Glauber dynamics of a lattice gas on the tetragonal lattice

Every site of the tetragonal lattice (each site has 4 in-plane bonds and 2 interlayer bonds) has a particle (●) or none (○). A configuration's weight has a factor 3/2 per in-plane bond with both ends occupied, 2 per interlayer bond with both ends occupied and 1/3 per particle. At rate 1 each site is redrawn given the rest. Bound the generator's least nonzero decay rate Δ, for all large periodic systems whose sides are multiples of 6 cells.

All bounds and ranges are rounded outwards (lower limits down, upper ones up). The percentage width comes from the printed bounds.

Dobrushin's bound. A one-site difference between two coupled copies heals at rate 1. It spreads to a neighbour no faster than its influence, the total variation by which it changes that neighbour's law. So Δ ≥ 1 − Σ influence. Throughout, outside neighbours are treated as independent, even if shared or adjacent, which only adds cases. A site's law, as one neighbour (the partner) changes, with one row for each value of its odds:
other neighbours | odds ●:○ without the partner | P(●) if the partner is ●, ○ | influence
in-plane bond (largest only):
in-plane ●●●, interlayer ○○ | 9:8 | 27/43, 9/17 | 72/731
in-plane ●●○, interlayer ●○ | 3:2 | 9/13, 3/5 | 6/65
in-plane ●●○, interlayer ○○ | 3:4 | 9/17, 3/7 | 12/119
in-plane ●○○, interlayer ●● | 2:1 | 3/4, 2/3 | 1/12
in-plane ●○○, interlayer ●○ | 1:1 | 3/5, 1/2 | 1/10
in-plane ●○○, interlayer ○○ | 1:2 | 3/7, 1/3 | 2/21
in-plane ○○○, interlayer ●● | 4:3 | 2/3, 4/7 | 2/21
in-plane ○○○, interlayer ●○ | 2:3 | 1/2, 2/5 | 1/10
interlayer bond (largest only):
in-plane ●●●●, interlayer ○ | 27:16 | 27/35, 27/43 | 216/1505
in-plane ●●●○, interlayer ○ | 9:8 | 9/13, 9/17 | 36/221
in-plane ●●○○, interlayer ● | 3:2 | 3/4, 3/5 | 3/20
in-plane ●●○○, interlayer ○ | 3:4 | 3/5, 3/7 | 6/35
in-plane ●○○○, interlayer ● | 1:1 | 2/3, 1/2 | 1/6
in-plane ●○○○, interlayer ○ | 1:2 | 1/2, 1/3 | 1/6
in-plane ○○○○, interlayer ● | 2:3 | 4/7, 2/5 | 6/35
in-plane ○○○○, interlayer ○ | 1:3 | 2/5, 1/4 | 3/20
Here 1 − (4·12/119 + 2·6/35) gives Δ ≥ 151/595.

Pairs. Minus the generator is a sum H of projectors hₓ = 1 − (conditional average over site x), which commute unless adjacent, so H² ≥ H + Σ{h,h′} over bonds. Also {h,h′} ≥ −c(h + h′), with c the two sites' maximal correlation given the rest. The largest distinct values:
bond | their odds without each other | joint weights | c²
in-plane | 3:4, 3:4 | [[27,24], [24,32]] | 288²/(51·56·51·56) = 144/14161
interlayer | 3:4, 3:4 | [[9,6], [6,8]] | 36²/(15·14·15·14) = 36/1225
So the largest c on each bond equals the largest influence, and this gains nothing on Dobrushin.

The coefficient of h may depend on the other sites, which h leaves alone. An exact check shows {h,h′} + ah + a′h′ ≥ 0 with these a, listed by the site's odds without its partner, for partner ●, ○:
interlayer bond: 27:8 → 0.172, 0.036; 27:16 → 0.208, 0.068; 9:4 → 0.195, 0.052; 9:8 → 0.219, 0.094; 3:2 → 0.198, 0.082; 3:4 → 0.227, 0.123; 1:1 → 0.211, 0.113; 1:2 → 0.217, 0.168; 2:3 → 0.204, 0.175; 1:3 → 0.214, 0.195
in-plane bond: 9:2 → 0.082, 0.019; 9:4 → 0.107, 0.037; 9:8 → 0.134, 0.057; 3:1 → 0.087, 0.032; 3:2 → 0.121, 0.051; 3:4 → 0.142, 0.066; 4:3 → 0.116, 0.066; 2:1 → 0.106, 0.044; 2:3 → 0.142, 0.071; 1:1 → 0.131, 0.066; 1:2 → 0.147, 0.065; 1:3 → 0.139, 0.07
Over its bonds, a site's a add up, for example, to 0.052 + 0.219 + 0.037 + 3·0.121 = 0.671 amid in-plane ●●●○, interlayer ●○; 2·0.198 + 2·0.032 + 2·0.106 = 0.672 amid in-plane ●●○○, interlayer ●●; 0.082 + 0.227 + 2·0.051 + 2·0.131 = 0.673 amid in-plane ●●○○, interlayer ●○; 2·0.094 + 0.057 + 3·0.142 = 0.671 amid in-plane ●●●○, interlayer ○○; 2·0.123 + 2·0.066 + 2·0.147 = 0.672 amid in-plane ●●○○, interlayer ○○; 2·0.211 + 0.116 + 3·0.044 = 0.67 amid in-plane ●○○○, interlayer ●●; 0.113 + 0.217 + 0.142 + 3·0.066 = 0.67 amid in-plane ●○○○, interlayer ●○. The largest possible sum is 0.673, so Δ ≥ 0.327.

Clusters. A semidefinite program shares the products in H² among the bonds and the connected sets of k sites, so that each set's Σb{h,h′} + Σah is ≥ 0 for every boundary. Then Δ ≥ 1 − Σa, summed over the sets that contain a site.
k | shapes | boundary cases | Δ ≥ (each a constant) | Δ ≥ (each a depends on the neighbours) | unknowns in the latter | seconds
2 | 2 | 133 | 0.253 | 0.331 | 44 | 0.1
3 | 3 | 2070 | 0.264 | 0.347 | 213 | 7
Without the positive products of non-neighbours, k = 3 gives 0.338.

Upper bound. Δ ≤ ⟨H²⟩/⟨H⟩ for any test function. Take Σεₓuₓ, with u = 1, 0 on ●, ○ and ε of one sign. With dₓ = hₓuₓ, the ratio is 1 + 2Σ_bonds Re(ε*ε′)⟨dd′⟩/Σ_sites |ε|²⟨d²⟩. Each average lies between its extremes over all boundary conditions of a surrounding patch:
patch | ⟨d²⟩ | ⟨dd′⟩ in-plane | ⟨dd′⟩ interlayer | Δ ≤
12 sites (0.05 s) | 0.155 to 0.229 | −0.0214 to −0.0104 | −0.0369 to −0.0191 | 0.652
14 sites (0.1 s) | 0.157 to 0.228 | −0.0213 to −0.0106 | −0.0367 to −0.0193 | 0.645
20 sites (4 s) | 0.163 to 0.221 | −0.0207 to −0.0111 | −0.0358 to −0.0201 | 0.618
Per cell, the last is 1 + (−4·0.0111 − 2·0.0201)/(0.221). So 0.347 ≤ Δ ≤ 0.618, a width of 44% of the upper bound.